A donor in a flat parabolic wire

The confinement has ω_x = 0.5. In effective atomic units and without spin, H = ½p² + 0.125x² − 1/r. Enclose E, the second level with even parity under x → −x and even parity under y → −y, in the 2D continuum.

Bounds, including intermediate ones, are rounded outwards (lower ones down, upper ones up), and each ε up to which W ≥ 0 is proved is rounded down. Gaps and percentages come from the printed numbers.

Expanded, H = H₀ − 1/r with H₀ = ½p² + 0.125x². Its normal modes have Ω = 0.5 along x, and motion along y is free. So its spectrum in the sector starts at E₀ = 0.25.

Dropping the harmonic terms leaves the Coulomb level n = 3/2, so E ≥ −2/9. Giving 0.42p² to the attraction puts its level n = 3/2 at −(2/9)/0.84. Then H₀ − 0.42p² starts at 0.25·√0.16 ≥ 0.1000. Together, E ≥ −0.1646.

To prove E ≥ ε, show that H − ε has at most one negative eigenvalue. For a share t of the kinetic energy, write H − ε = [t(p² + λ²)/2 − 1/r] + W. The bracket is diagonal in the Sturmians, which are Coulomb functions with the common exponent λ and ⟨1/r⟩ = 1. Its entries are tλn − 1, with n = radial nodes + |m| + ½, so only the first few are negative. If W ≥ 0, then W ≥ WP(PWP)⁻¹PW for any projector P (Aronszajn), and with P on a few Sturmians that leaves a finite matrix. For one function φ, with w = ⟨s, Wφ⟩ on each Sturmian s, the determinant changes sign, so that one negative eigenvalue is lifted, if ⟨φ, Wφ⟩ + Σw²/(tλn − 1) < 0. Sturmians left out of a table have w = 0.

Take t = 0.36, λ = 1.3 and ε = −0.12. Then H₀ − 0.18p² starts at 0.25·√0.64 ≥ 0.20000. That is at least ε + tλ²/2 = 0.1842, so W ≥ 0. For the single Sturmian φ with n, abs(m) = 3/2, 0,
  Wφ = [1.248/r − 0.725 + 0.125x²]φ.
The table has each operator's element between s and φ at λ = 1. By scaling, w is their sum with the weights −0.725/1.3 ≈ −0.55769 and 0.125/1.3³ ≈ 0.056896, plus 1.248 for s = φ.
s (n, abs(m)) | overlap | x² | w | tλn − 1 | w²/(tλn − 1)
1/2, 0 | −1/2 | −9/8 | 0.2148 | −0.766 | −0.06023
3/2, 0 | 3/2 | 39/8 | 0.6888 | −0.298 | −1.592
5/2, 0 | −1 | −63/8 | 0.1096 | 0.17 | 0.07066
5/2, 2 | 0 | −25√3/8 | −0.3080 | 0.17 | 0.5580
7/2, 0 | 0 | 45/8 | 0.3200 | 0.638 | 0.1605
7/2, 2 | 0 | 11√15/8 | 0.3030 | 0.638 | 0.1439
9/2, 0 | 0 | −3/2 | −0.08534 | 1.106 | 0.0066
9/2, 2 | 0 | −3√5/4 | −0.09542 | 1.106 | 0.008232
The last column and ⟨φ, Wφ⟩ = 0.6888 add up to −0.016 < 0. That lifts one of the two negative eigenvalues, so E ≥ −0.12.

A mixture φ = Σ c·s does better, at t = 0.41, λ = 1 and ε = −0.04. Then H₀ − 0.205p² starts at 0.25·√0.59 ≥ 0.19202. That covers ε + tλ²/2 = 0.165. With ⟨X⟩ for ⟨s, Xφ⟩ at λ = 1,
  w = ⟨s, Wφ⟩ = 0.59·n·c − 0.46⟨1⟩ + 0.125⟨x²⟩.
s (n, abs(m)) | c | ⟨1⟩ | ⟨x²⟩ | w | tλn − 1 | w²/(tλn − 1)
1/2, 0 | 15 | 3.0000 | −2.3349 | 2.7531 | −0.795 | −9.5340
3/2, 0 | 9 | 6.0000 | 16.175 | 7.2269 | −0.385 | −135.66
5/2, 0 | 0 | −9.000000 | −32.34936 | 0.096330 | 0.025 | 0.371
5/2, 2 | 2 | 5.0000 | −6.2260 | −0.12825 | 0.025 | 0.658
7/2, 0 | 0 | 0 | 23.349 | 2.9186 | 0.435 | 19.582
7/2, 2 | 0 | −2.2361 | 5.4483 | 1.7096 | 0.435 | 6.7189
9/2, 0 | 0 | 0 | −2.6747 | −0.33434 | 0.845 | 0.132
9/2, 2 | 0 | 0 | 5.2397 | 0.65496 | 0.845 | 0.508
9/2, 4 | 0 | 0 | 23.056 | 2.8820 | 0.845 | 9.8295
11/2, 0 | 0 | 0 | −2.1651 | −0.27064 | 1.255 | 0.0584
11/2, 2 | 0 | 0 | −4.4371 | −0.55464 | 1.255 | 0.245
11/2, 4 | 0 | 0 | −7.6852 | −0.96065 | 1.255 | 0.735
Here Σ cw = 106.1 and the last column sums to −106.4. Their total is negative, so E ≥ −0.04.

Now P takes all Sturmians with n ≤ N. The upper bound is Rayleigh–Ritz's in the same shells, with its own λ, and both are checked in interval arithmetic.
N | functions | λ | t | lower | upper | gap/binding | seconds, given λ
3/2 | 2 | 1 | 0.45 | −0.040 | 0.29 | 1.4 | 0.03
5/2 | 4 | 1.4 | 0.235 | −0.012 | 0.084 | 0.42 | 0.03
9/2 | 9 | 1.2 | 0.28 | 0.008 | 0.032 | 0.10 | 0.02
13/2 | 16 | 1.5 | 0.186 | 0.0151 | 0.0226 | 0.033 | 0.03
19/2 | 30 | 1.5 | 0.184 | 0.0181 | 0.02005 | 0.0085 | 0.03
27/2 | 56 | 1.5 | 0.183 | 0.01914 | 0.019328 | 8.1e-4 | 0.05
39/2 | 110 | 2 | 0.108 | 0.0192587 | 0.0192678 | 3.9e-5 | 0.09
55/2 | 210 | 2 | 0.108 | 0.01926606 | 0.01926620 | 6.1e-7 | 0.2
The binding energy obeys 0.23073380 ≤ E₀ − E ≤ 0.23073394, and relative gaps use its lower end. The earlier lower bounds fall short of the best upper one by 105% (free atom), 80% (shared kinetic energy), 60% (one-function projection) and 26% (mixture).

Keeping only the lowest angular momenta, at N = 39/2 and the same λ, with t searched afresh:
max abs(m) | its weight in ψ at N = 55/2 (uncertified) | lower | upper
0 | 0.6178 | −0.16 | 0.22
2 | 0.3225 | −0.008 | 0.062
4 | 0.0492 | 0.0094 | 0.030
6 | 0.0084 | 0.0158 | 0.0221
8 | 0.0016 | 0.0179 | 0.02002

At N = 39/2 and λ = 2, a small t leaves more Sturmians with tλn < 1, and a large t makes W ≥ 0 fail sooner:
t | 1/(tλ) | W ≥ 0 is proved up to ε = | lower
0.01 | 50.0 | 0.2287 | none found
0.03 | 16.7 | 0.1862 | 0.01889
0.06 | 8.33 | 0.1223 | 0.019233
0.108 | 4.63 | 0.0201 | 0.0192587
0.21 | 2.38 | −0.1978 | −0.198

The best Ritz function's moments (uncertified) are ⟨1/r⟩ ≈ 0.477, ⟨x²⟩ ≈ 1.03 and ⟨y²⟩ ≈ 11.8.

Other levels, bounded the same way:
sector | level | lower | upper | level − E ≥ | ≤
odd in x, even in y | 1 | 0.18372 | 0.18374 | 0.16445 | 0.16448
even in x, odd in y | 1 | −0.07160 | −0.07159 | −0.09087 | −0.09085
odd in x, odd in y | 1 | 0.52249 | 0.52250 | 0.50322 | 0.50324
even in x, even in y | 1 | −1.97737 | −1.97736 | −1.99664 | −1.99662

Varying a factor on the confining frequencies:
factor | E₀ | binding at least | at most
0.3 | 0.075 | 0.24368 | 0.24370
0.7 | 0.175 | 0.23451 | 0.23452
1 | 0.25 | 0.23073 | 0.23074
1.4 | 0.35 | 0.22909 | 0.22910